Barta bounds for the 1sσ level of He⁺ beside an antiproton at R = 3

An electron in ℝ³ has H = −½Δ − 2/r_A + 1/r_B in atomic units, with A and B fixed 3 apart. With ξ = (r_A+r_B)/3 and η = (r_B−r_A)/3, 1sσ is f(ξ)g(η), where f has no node and g has no node. We enclose its energy E without any integral.

Bounds are rounded outwards (lower ones down, upper ones up). Gaps come from the printed bounds.

For E = −(2/9)p², 2r_Ar_B(H−E) acts on fg as the sum of
X = −(ξ²−1)∂² − 2ξ∂ + p²(ξ²−1) − 3ξ and Y = −(1−η²)∂² + 2η∂ + p²(1−η²) − 9η.
X's lowest eigenvalue α and Y's lowest β grow with p and cancel at 1sσ, so α + β ≥ 0 at some p proves E ≥ −(2/9)p². By Barta's inequality they lie within the ranges of Xf/f and Yg/g for positive trial functions.

From below, take p = 2.75, t = (ξ−1)/(ξ+1) in [0,1), and f = (ξ+1)^(−0.45) e^(−2.75ξ)h(t). Then Xf/f has the term (5.5×0.55 − 3)ξ ≥ 0.025, and the rest is 2.925 − 0.2025t − [t(1−t)²h″ + (1 − 13.9t + 1.9t²)h′]/h. Put h = exp(∫v dt) with v = 0.02. That makes the rest
2.905 + 0.0751t − 0.0372t² − 0.0004t³,
whose turning and end values are 2.9050 at t = 0, 2.9425 at 0.993 and 2.9425 at 1. Adding the ξ term's 0.025, α ≥ 2.930.
Put g = exp(∫v dη) with v = 3.26 − 0.3η + 0.08η². Then Yg/g = 7.5625 − 9η − 7.5625η² − (1−η²)(10.3276 − 1.796η + 0.6116η² − 0.048η³ + 0.0064η⁴) + 2η(3.26 − 0.3η + 0.08η²)
= −2.7651 − 0.684η + 1.5535η² − 1.588η³ + 0.6052η⁴ − 0.048η⁵ + 0.0064η⁶,
which runs from 1.7200 at η = −1 to −2.9200 at 1. So β ≥ −2.920, α + β ≥ 0.01, and E ≥ −(2/9)(2.75)² ≥ −1.681. Here and below, coefficients are shown rounded, but each step and value uses the exact ones.

From above, take p = 2.72, and f = (ξ+1)^(−0.45) e^(−2.72ξ)h(t). Then Xf/f has the term (5.44×0.55 − 3)ξ ≤ −0.008, and the rest is 2.898 − 0.2025t − [t(1−t)²h″ + (1 − 13.78t + 1.9t²)h′]/h. Put h = exp(∫v dt) with v = 0.01. That makes the rest
2.888 − 0.0648t − 0.0188t² − 0.0001t³,
which runs from 2.8880 at t = 0 to 2.8043 at 1. Adding the ξ term's −0.008, α ≤ 2.880.
Put g = exp(∫v dη) with v = 3.81 − 1.45η + 0.69η². Then Yg/g = 7.3984 − 9η − 7.3984η² − (1−η²)(13.0661 − 9.669η + 7.3603η² − 2.001η³ + 0.4761η⁴) + 2η(3.81 − 1.45η + 0.69η²)
= −5.6677 + 8.289η − 4.5926η² − 6.288η³ + 6.8842η⁴ − 2.001η⁵ + 0.4761η⁶,
whose turning and end values are −2.9000 at η = −1, −9.8682 at −0.59, −2.8980 at 0.73, −2.9238 at 0.91 and −2.9000 at 1. So β ≤ −2.898, α + β ≤ −0.018, and E ≤ −(2/9)(2.72)² ≤ −1.644.

At p = 2.75, α's floor 2.930 becomes 2.74 without the coefficient 0.02. At p = 2.75, β's floor −2.920 becomes −9.44 without the coefficient 3.26, −3.69 without the coefficient −0.3 and −3.08 without the coefficient 0.08.

Tuning p and the polynomials in the two exponents, of the listed degrees in t and η, gives these bounds on E. It starts from a fit to the finite-difference results below. The slack is how far the floors lie under α and β at the true p.
degrees | lower | upper | gap/(−E) | slack under α, β | time
0, 0 | −7.77 | none | – | 0.2, 6 | 5 ms
0, 1 | −1.76 | −0.49 | 76% | 0.2, 0.05 | 40 ms
1, 2 | −1.68 | −1.55 | 7.8% | 0.002, 0.007 | 80 ms
1, 3 | −1.670 | −1.652 | 1.1% | 0.002, 0.001 | 70 ms
2, 4 | −1.6687 | −1.6660 | 0.16% | 2×10⁻⁵, 0.0003 | 0.1 s
3, 6 | −1.66854 | −1.66831 | 0.014% | <10⁻⁶, 0.0002 | 0.2 s
4, 8 | −1.668506 | −1.668470 | 0.0022% | <10⁻⁶, 9×10⁻⁵ | 0.2 s

Finite differences, uncertified, give E ≈ −1.66849 and α = −β ≈ 2.918. At degree 3, the best Yg/g touches its floor at 0.50 (weight 0.18) and 0.91 (weight 0.82), the weights being the Lagrange multipliers of the search for the highest floor. As a distribution these have ⟨η⟩ = 0.84 and ⟨η²⟩ = 0.72, against the true 0.84 and 0.73.